Delsarte–Yudin bounds for 20 particles on the sphere S² with the softened repulsion 1/(r² + 0.2)^(3/2)

N = 20 classical particles lie on the unit sphere in ℝ³, and r is the chord between two. The energy E sums 1/(r² + 0.2)^(3/2) over all 190 pairs, and E₀ is its minimum.

Bounds are rounded outwards (lower ones down, upper ones up). Gaps come from the printed bounds, and shares of the gap are rounded so that they add up.

With t = x·y = 1 − r²/2, a pair has f(t) = 1/(2.2 − 2t)^(3/2). The zonal polynomials of S² are P₁ = t, P₂ = (3t² − 1)/2, P₃ = (5t³ − 3t)/2, P₄ = (35t⁴ − 30t² + 3)/8, P₅ = (63t⁵ − 70t³ + 15t)/8, P₆ = (231t⁶ − 315t⁴ + 105t² − 5)/16, … By the addition theorem, each structure factor S_k = 1 + (1/10) Σ_pairs P_k(t) is a sum of squares. For h = Σ c_k P_k,
E = 200 c₀ − 10 h(1) + Σ_pairs (f − h) + 10 Σ_(k≥1) c_k S_k,
so E₀ ≥ 200 c₀ − 10 h(1) if h ≤ f and c₁, c₂, … ≥ 0.

Where should h touch f? The uniform moments are ⟨t^j⟩ = 0, 1/3, 0, 1/5, 0, 1/7, 0, … If S₁ to S_m vanished, a particle's 19 partners would have Σ t^j = 20⟨t^j⟩ − 1 = −1, 17/3, −1, 3, −1, 13/7, −1, … up to j = m. Rule m, the Gauss or Radau quadrature for these sums, puts w partners at each root t of a polynomial. As f's derivatives are nonnegative, its Hermite interpolant there is an h ≤ f. Each has c_k ≥ 0, and proves E₀ ≥ 10 Σ w f. The last column is the rule's own 1 + Σ w P_(m+1)(t), which no real configuration can make negative. All entries are calculated from the unrounded t and w.
m | polynomial | t (w) | f(t) | lower bound | S_(m+1)
1 | 19t + 1 | −1/19 (19) | 0.2857 | 54.2 | −8.4
2 | (t + 1)(27t − 7) | −1 (4.71), 7/27 (14.29) | 0.1162, 0.4586 | 71.0 | −8.6
3 | 24t² + 3t − 7 | −0.606 (9.33), 0.481 (9.67) | 0.1586, 0.7263 | 85.0 | −5.3
4 | (t + 1)(35t² − 8t − 7) | −1 (2.04), −0.347 (9.46), 0.576 (7.5) | 0.1162, 0.2031, 0.9317 | 91.49 | −4.8
5 | 55t³ + 15t² − 27t − 3 | −0.801 (4.92), −0.107 (8.09), 0.635 (5.99) | 0.1349, 0.2665, 1.116 | 95.07 | −2.4
6 | (t + 1)(7t³ − 3t) | −1 (1), −0.655 (5.44), 0 (7.11), 0.655 (5.44) | 0.1162, 0.1521, 0.3065, 1.190 | 96.004 | 0
The rule for m = 7 is the same. Rule 6 has S₈ = 7.3, S₉ = 0, S₁₀ = −0.81, S₁₁ = 0, S₁₂ = 1.1.

For an explicit h of degree 5, round the nodes to −0.8, −0.8, −0.1, −0.1, 0.6, 0.6 (doubled where h is tangent). Calculated unrounded and shown to 4 decimals, f's divided differences are
order 0: 0.135, 0.135, 0.269, 0.269, 1, 1
order 1: 0.1066, 0.1914, 0.3362, 1.0443, 3
order 2: 0.1211, 0.2069, 1.0116, 2.7938
order 3: 0.1225, 0.5748, 2.5459
order 4: 0.3231, 1.4079
order 5: 0.7749
h = 0.135 + 0.1066(t + 0.8) + 0.1211(t + 0.8)² + 0.1225(t + 0.8)²(t + 0.1) + 0.3231(t + 0.8)²(t + 0.1)² + 0.7749(t + 0.8)²(t + 0.1)²(t − 0.6)
= 0.3047 + 0.3829t + 0.3034t² + 0.6188t³ + 1.253t⁴ + 0.7749t⁵
= 0.6564 + 1.0863 P₁ + 0.9182 P₂ + 0.5919 P₃ + 0.2864 P₄ + 0.0984 P₅.
Here f − h = (t + 0.8)²(t + 0.1)²(t − 0.6)² f⁽⁶⁾(ξ)/720 ≥ 0, h(1) = 3.638 and E₀ ≥ 94.9.

Rule 6 violates S₁₀ ≥ 0. Linear programs go further, with h ≤ f proved in interval arithmetic.
degree | k > 6 held at S_k ≈ 0 | nearest shells t (w) with w ≥ 0.01, uncertified | lower bound | next S_k ≤ −0.002 (k ≤ 22) | seconds
10 | 10 | −0.302 (1.05), 0.021 (6.53), 0.656 (5.4) | 96.049 | S₁₁ = −0.66 | 0.06
11 | 9, 10, 11 | −0.133 (2.66), 0.058 (4.79), 0.657 (5.37) | 96.072 | S₁₂ = −0.016 | 0.06
12 | 9, 10, 11, 12 | −0.132 (2.7), 0.059 (4.75), 0.657 (5.37) | 96.072 | S₁₉ = −0.20 | 0.07
19 | 9, 10, 11, 18, 19 | −0.126 (2.77), 0.06 (4.65), 0.657 (5.36) | 96.073 | S₂₀ = −0.032 | 0.08
22 | 9, 10, 11, 18, 19, 20 | −0.125 (2.78), 0.061 (4.63), 0.657 (5.36) | 96.073 | – | 0.07

The best of 1000 numerical descents has, numerically, the point group D3h, 4 kinds of site (6 + 6 + 6 + 2) and the Delaunay coordinations 5 (×12), 6 (×8), with t from −1 to 0.692. Its verified energy gives 96.073 ≤ E₀ ≤ 96.533. Random positions average 166.07, so the correlation energy (the amount that the upper bound saves) is 69.54. Relative to the correlation energy, the gap is 61% at degree 1, 37% at 2, 17% at 3, 7.3% at 4, 2.1% at 5, 0.76% at 6, 0.70% at 10, 0.66% at 11, 0.66% at 12, 0.66% at 19 and 0.66% at 22.

Of the remaining gap of 0.460, Σ (f − h) supplies 54.0% (all shares are uncertified, and from unrounded values). Here the trial's pairs are assigned to the relaxed optimum's nearest shell in t:
r | partners, relaxed | partners, trial | share of gap
0.828 | 5.36 | 5.4 | 40.5%
1.371 | 4.63 | 3.6 | 10.2%
1.500 | 2.78 | 3.6 | 0.3%
1.666 | 0.046 | 0.6 | 0.2%
1.825 | 5.18 | 4.8 | 2.8%
1.998 | 0.70 | 0.9 | under 0.1%
2.000 | 0.29 | 0.1 | under 0.1%
The S_k supply 46.0%, with 11.0% from those that the next table leaves out. Forbidding P_k at degree 22 adds the last column to the relative gap. A 0 means zero within the solvers' tolerance.
k | c_k | relaxed S_k | trial S_k | share of gap | loss
1 | 1.17 | 0 | 0 | 0% | 98%
2 | 1.04 | 0 | 4.4×10⁻⁵ | 0.1% | 54%
4 | 0.402 | 0 | 0.0066 | 5.8% | 13%
5 | 0.171 | 0 | 1.3×10⁻⁵ | under 0.1% | 5.2%
6 | 0.0448 | 0 | 0.19 | 18.3% | 1.1%
7 | 0 | 0.30 | 0.82 | 0% | 0
8 | 0 | 6.6 | 5.0 | 0% | 0
9 | 0.00746 | 0 | 0.67 | 10.8% | 0.011%

No slack term can exceed the gap, so a ground state has every r ≥ 0.53 (by interval bounds on the last f − h; the trial's least is 0.785) and S₁ ≤ 0.460/(10c₁) ≤ 0.040, or |Σx| ≤ 0.90.